Lattice gas on the hcp lattice, with a hard core, V₁′, V₂ and V₄

The infinite hcp lattice consists of the integer points (x, y, z) with x − y ≡ 0 mod 3 for even z and x − y ≡ 1 mod 3 for odd z, with metric R² = x² + xy + y² + 2z². Each site has an occupation n = 0 or 1, and H = Σ V nᵢnⱼ, counting each pair once, with couplings labelled by symmetry class. No two particles may form a pair of class 1.

class | R² | example | pairs per site
1 | 3 | (0,0,0) to (1,1,0), Δz = 0 | 3
1′ | 3 | (0,0,0) to (1,0,1), Δz = ±1 | 3
2 | 6 | (0,0,0) to (0,2,1) | 3
4 | 9 | (0,0,0) to (2,1,1), Δz = ±1 | 6

Bound the least energy per site E₀ at each density θ from 0 to close packing, for (V₁′, V₂, V₄) = (4, −1, 1), (6, 1, 3), (6, −2, −1), (10, 3, −1), (20, 2, 1), (8, 5, −2), (10, 6, 3), (−6, −2, 1) and (5, 3, 3).

With spatial averages θ = ⟨n⟩ and P = ⟨nᵢnⱼ⟩, the energy per site is E = 3V₁′P₁′ + 3V₂P₂ + 6V₄P₄. An inequality that holds in every state of a small cluster can be averaged over all the cluster's symmetry images. That makes it a linear constraint on these moments in any configuration, periodic or not. Below, a, b, c, … are the values on a cluster's sites, in order, and brackets give the classes of their pairs. Coexisting domains of two structures attain the chord between their points (θ, E). Kanamori's method proves a chord to be E₀ by writing E minus the chord as a sum of nonnegative terms.

For (4, −1, 1), E = 12P₁′ − 3P₂ + 6P₄. A search of periodic cells suggests these structures, with moments (θ, P₁′, P₂, P₄):
I: the empty lattice; (0, 0, 0, 0); E = 0
II: particles only at (0,0,0), (0,2,1), with periods (0,0,2), (2,2,0), (−2,4,0) (8-site cell, D0₁₉ order); (1/4, 0, 1/4, 0); E = −3/4
III: particles only where y ≡ 0 mod 3 (6-site cell, space group Cmcm); (1/3, 1/9, 1/9, 1/9); E = 5/3

On the tetrahedron a (0,0,0), b (1,1,0), c (−1,2,0), d (1,0,1) [ab, ac, bc excluded; ad, bd in class 1′; cd in 2], the integer N = a+b+c−d has ⟨N⟩ = 2θ and ⟨N²⟩ = 4θ − 4P₁′ − 2P₂, so N(N−1) ≥ 0 gives L₁ = θ − 2P₁′ − P₂ ≥ 0.
Chord I–II is exact, as E + 3θ = 3L₁ + 18P₁′ + 6P₄ ≥ 0.
On the tetrahedron a (0,0,0), b (1,1,0), c (−1,2,0), d (0,−1,1) [ab, ac, bc excluded; ad in 1′; bd, cd in 4], N = a+b+c+d has ⟨N⟩ = 4θ and ⟨N²⟩ = 4θ + 2P₁′ + 4P₄, so (N−1)(N−2) ≥ 0 gives L₂ = 1 − 4θ + P₁′ + 2P₄ ≥ 0.
On the regular tetrahedron a (2,−1,0), b (0,0,0), c (1,1,0), d (1,0,1) [ab, ac, bc excluded; ad, bd, cd in 1′], N = a+b+c+d has ⟨N⟩ = 4θ and ⟨N²⟩ = 4θ + 6P₁′, so (N−1)(N−2) ≥ 0 gives L₃ = 1 − 4θ + 3P₁′ ≥ 0.
Chord II–III is exact, as E − (29θ − 8) = 3L₁ + 3L₂ + 5L₃ ≥ 0.
On (0,0,0), (1,1,0), (−1,2,0) [all pairs excluded], only one particle fits, so L₄ = 1 − 3θ ≥ 0.
Also 1/3 − θ = (1/3)L₄, so III is close-packed.

So at chemical potential μ the ground state has θ = 1/4 for −3 < μ < 29. A linear program at fixed θ also bounds E₀, starting from the range that the one-site moment leaves each term alone (Fréchet's inequalities). The table gives its bound at the θ of II and III as larger clusters are admitted, and the worst gap there, relative to |E| = 5/3 of III.

θ | 1/4 | 1/3 | gap
each term alone (Fréchet) | −3/4 | −1 | 160%
plus L on ≤ 3 sites | −3/4 | −1 | 160%
plus L on ≤ 4 sites | −3/4 | 5/3 | 0

For (6, 1, 3), E = 18P₁′ + 3P₂ + 18P₄. The candidates are:
I: θ = 0, E = 0
IV: particles only where 2x + 3z ≡ 1 mod 6 (6-site cell, space group P-62m); (1/6, 0, 0, 0); E = 0
II: θ = 1/4, E = 3/4
III: θ = 1/3, E = 13/3

Chord I–IV is exact, as E = 18P₁′ + 3P₂ + 18P₄ ≥ 0.
On a (0,0,0), b (1,1,0), c (−1,2,0), d (1,0,1), e (2,1,1), f (0,2,1) [ab, ac, bc, de, df, ef excluded; ad, bd, be, bf, cf in 1′; af, cd in 2; ae, ce in 4], N = a+b+c+d+e+f has ⟨N⟩ = 6θ and ⟨N²⟩ = 6θ + 10P₁′ + 4P₂ + 4P₄, so (N−1)(N−2) ≥ 0 gives L₅ = 1 − 6θ + 5P₁′ + 2P₂ + 2P₄ ≥ 0.
Chord IV–II is exact, as E − (9θ − 3/2) = (3/2)L₅ + (21/2)P₁′ + 15P₄ ≥ 0.
Chord II–III is exact, as E − (43θ − 10) = (15/2)L₂ + L₃ + (3/2)L₅ ≥ 0.
So θ = 1/6 for 0 < μ < 9 and θ = 1/4 for 9 < μ < 43. At θ = 1/3 the linear program's bound, with Fréchet's inequalities always kept, drops from 13/3 to 4 without L₃ and 4 without L₅. No other single L matters there.

For (6, −2, −1), E = 18P₁′ − 6P₂ − 6P₄. The candidates are:
I: θ = 0, E = 0
V: particles only where y + 2z ≡ 0 mod 4 (8-site cell, space group Pmmn); (1/4, 0, 1/6, 1/12); E = −3/2
III: θ = 1/3, E = 2/3

On the tetrahedron a (0,0,0), b (1,0,1), c (2,1,1), d (0,2,1) [bc, bd, cd excluded; ab in 1′; ad in 2; ac in 4], N = b+c+d−a has ⟨N⟩ = 2θ and ⟨N²⟩ = 4θ − 2P₁′ − 2P₂ − 2P₄, so N(N−1) ≥ 0 gives L₆ = θ − P₁′ − P₂ − P₄ ≥ 0.
Chord I–V is exact, as E + 6θ = 6L₆ + 24P₁′ ≥ 0.
Chord V–III is exact, as E − (26θ − 8) = 8L₃ + 6L₆ ≥ 0.
So θ = 1/4 for −6 < μ < 26. At θ = 1/4 the linear program's bound drops from −3/2 to −3 without L₆. No other single L matters there.

For (10, 3, −1), E = 30P₁′ + 9P₂ − 6P₄. The candidates are:
I: θ = 0, E = 0
VI: particles only where 4x − y ≡ 0, 7 mod 18 (12-site cell, space group P2₁/m); (1/6, 0, 0, 1/12); E = −1/2
V: θ = 1/4, E = 1
III: θ = 1/3, E = 11/3

On the tetrahedron a (0,0,0), b (0,3,0), c (1,0,1), d (−1,1,1) [cd excluded; ac, ad in 1′; bc, bd in 4; ab in a further class 4′, with R² = 9], N = a−b+c+d has ⟨N⟩ = 2θ and ⟨N²⟩ = 4θ + 4P₁′ − 4P₄ − 2P₄′, so N(N−1) ≥ 0 gives θ + 2P₁′ − 2P₄ − P₄′ ≥ 0. On the tetrahedron a (2,−1,0), b (0,0,0), c (3,0,0), d (0,2,1) [ab, ac excluded; bd in 2; ad, cd in 4; bc in 4′], N = a+b+c−d has ⟨N⟩ = 2θ and ⟨N²⟩ = 4θ − 2P₂ − 4P₄ + 2P₄′, so N(N−1) ≥ 0 gives θ − P₂ − 2P₄ + P₄′ ≥ 0. Adding these two cancels P₄′ and leaves L₇ = 2θ + 2P₁′ − P₂ − 4P₄ ≥ 0.
Chord I–VI is exact, as E + 3θ = (3/2)L₇ + 27P₁′ + (21/2)P₂ ≥ 0.
On the regular octahedron a (0,0,0), b (1,1,0), c (−1,2,0), d (1,0,1), e (−1,1,1), f (0,2,1) [ab, ac, bc, de, df, ef excluded; ad, ae, bd, bf, ce, cf in 1′; af, be, cd in 2], N = a+b+c+d+e+f has ⟨N⟩ = 6θ and ⟨N²⟩ = 6θ + 12P₁′ + 6P₂, so (N−1)(N−2) ≥ 0 gives L₈ = 1 − 6θ + 6P₁′ + 3P₂ ≥ 0.
Chord VI–V is exact, as E − (18θ − 7/2) = (3/2)L₇ + (7/2)L₈ + 6P₁′ ≥ 0.
Chord V–III is exact, as E − (32θ − 7) = 2L₃ + 6L₆ + 5L₈ ≥ 0.
So θ = 1/6 for −3 < μ < 18 and θ = 1/4 for 18 < μ < 32. At θ = 1/3 the linear program's bound drops from 11/3 to 19/6 without L₆ and 2 without L₈. No other single L matters there.

For (20, 2, 1), E = 60P₁′ + 6P₂ + 6P₄. The candidates are:
I: θ = 0, E = 0
IV: θ = 1/6, E = 0
V: θ = 1/4, E = 3/2
III: θ = 1/3, E = 8

Chord I–IV is exact, as E = 60P₁′ + 6P₂ + 6P₄ ≥ 0.
Chord IV–V is exact, as E − (18θ − 3) = 3L₅ + 45P₁′ ≥ 0.
Chord V–III is exact, as E − (78θ − 18) = 15L₃ + 3L₅ ≥ 0.
So θ = 1/6 for 0 < μ < 18 and θ = 1/4 for 18 < μ < 78.

For (8, 5, −2), E = 24P₁′ + 15P₂ − 12P₄. The candidates are:
I: θ = 0, E = 0
VI: θ = 1/6, E = −1
III: θ = 1/3, E = 3

Chord I–VI is exact, as E + 6θ = 3L₇ + 18P₁′ + 18P₂ ≥ 0.
On the sites of L₂, N = a+b+c−d has ⟨N⟩ = 2θ and ⟨N²⟩ = 4θ − 2P₁′ − 4P₄, so N(N−1) ≥ 0 gives L₉ = θ − P₁′ − 2P₄ ≥ 0.
Chord VI–III is exact, as E − (24θ − 5) = 5L₈ + 6L₉ ≥ 0.
So θ = 1/6 for −6 < μ < 24. At θ = 1/3 the linear program's bound drops from 3 to 2 without L₉. No other single L matters there.

For (10, 6, 3), E = 30P₁′ + 18P₂ + 18P₄. The candidates are:
I: θ = 0, E = 0
IV: θ = 1/6, E = 0
VII: particles only where x + y + 4z ≡ 0, 3 mod 8 (16-site cell, space group Pnma); (1/4, 1/12, 0, 1/24); E = 13/4
III: θ = 1/3, E = 22/3

Chord I–IV is exact, as E = 30P₁′ + 18P₂ + 18P₄ ≥ 0.
On a (0,0,0), b (1,1,0), c (−1,2,0), d (0,3,0), e (1,0,1), f (−1,1,1), g (2,1,1), k (0,2,1), add these lines, whose means follow the arrows:
  −(b + c + d + e + g + k) → −6θ
  be + bg + bk + ck + dk − af → 4P₁′
  ce + dg → 2P₂
  ag + cg + de + df → 4P₄
Over 36 allowed states the least sum is −1, so L₁₀ = 1 − 6θ + 4P₁′ + 2P₂ + 4P₄ ≥ 0.
Chord IV–VII is exact, as E − (39θ − 13/2) = 4L₅ + (5/2)L₁₀ + 5P₂ ≥ 0.
On the sites of L₃, N = a+b+c−d has ⟨N⟩ = 2θ and ⟨N²⟩ = 4θ − 6P₁′, so N(N−1) ≥ 0 gives L₁₁ = θ − 3P₁′ ≥ 0.
Chord VII–III is exact, as E − (49θ − 9) = 9L₅ + 5L₁₁ ≥ 0.
So θ = 1/6 for 0 < μ < 39 and θ = 1/4 for 39 < μ < 49. At θ = 1/3 the linear program's bound drops from 22/3 to 13/2 without L₁₁. No other single L matters there.

For (−6, −2, 1), E = −18P₁′ − 6P₂ + 6P₄. The candidates are:
I: θ = 0, E = 0
VIII: particles only where y ≡ 0 mod 4 (8-site cell, space group Pmma); (1/4, 1/12, 1/12, 0); E = −2
III: θ = 1/3, E = −2

Chord I–VIII is exact, as E + 8θ = 6L₁ + 2L₁₁ + 6P₄ ≥ 0.
On a (2,−1,0), b (3,0,0), c (1,1,0), d (2,2,0), e (0,3,0), f (1,0,1), g (−1,1,1), k (0,2,1), add:
  −(a + b + d + e + g) − 2(c + f + k) → −11θ
  2(cf + ck) + af + ek → 6P₁′
  bf + cg + dk → 3P₂
  ag + ak + bk + df + ef + eg → 6P₄
Over 36 allowed states the least sum is −2, so L₁₂ = 2 − 11θ + 6P₁′ + 3P₂ + 6P₄ ≥ 0.
Chord VIII–III is exact, as E + 2 = 9L₁ + 2L₁₁ + L₁₂ ≥ 0.
So θ = 1/4 for −8 < μ < 0. At θ = 1/4 the linear program's bound drops from −2 to −5/2 without L₁ and −9/4 without L₁₁. No other single L matters there.

For (5, 3, 3), E = 15P₁′ + 9P₂ + 18P₄. The candidates are:
I: θ = 0, E = 0
IV: θ = 1/6, E = 0
VIII: θ = 1/4, E = 2
III: θ = 1/3, E = 14/3

Chord I–IV is exact, as E = 15P₁′ + 9P₂ + 18P₄ ≥ 0.
On a cluster of 18 sites, optimized weights (not listed), checked on all 1,840 allowed states, give L₁₃ = 6 − 31θ + 7P₁′ + 17P₂ + 44P₄ ≥ 0.
Chord IV–VIII is not proved: E − (24θ − 333/82) = (297/82)L₁₀ + (3/41)L₁₃ + (21/41)P₂ + (12/41)P₄ ≥ 0 falls 5/82 short, at moments (17/82, 5/82, 0, 0) for which no structure was found.
Chord VIII–III is exact, as E − (32θ − 6) = L₁₁ + 3L₁₂ ≥ 0.

The searches whose results were kept took 0.9 s, with candidate clusters and inequalities already listed.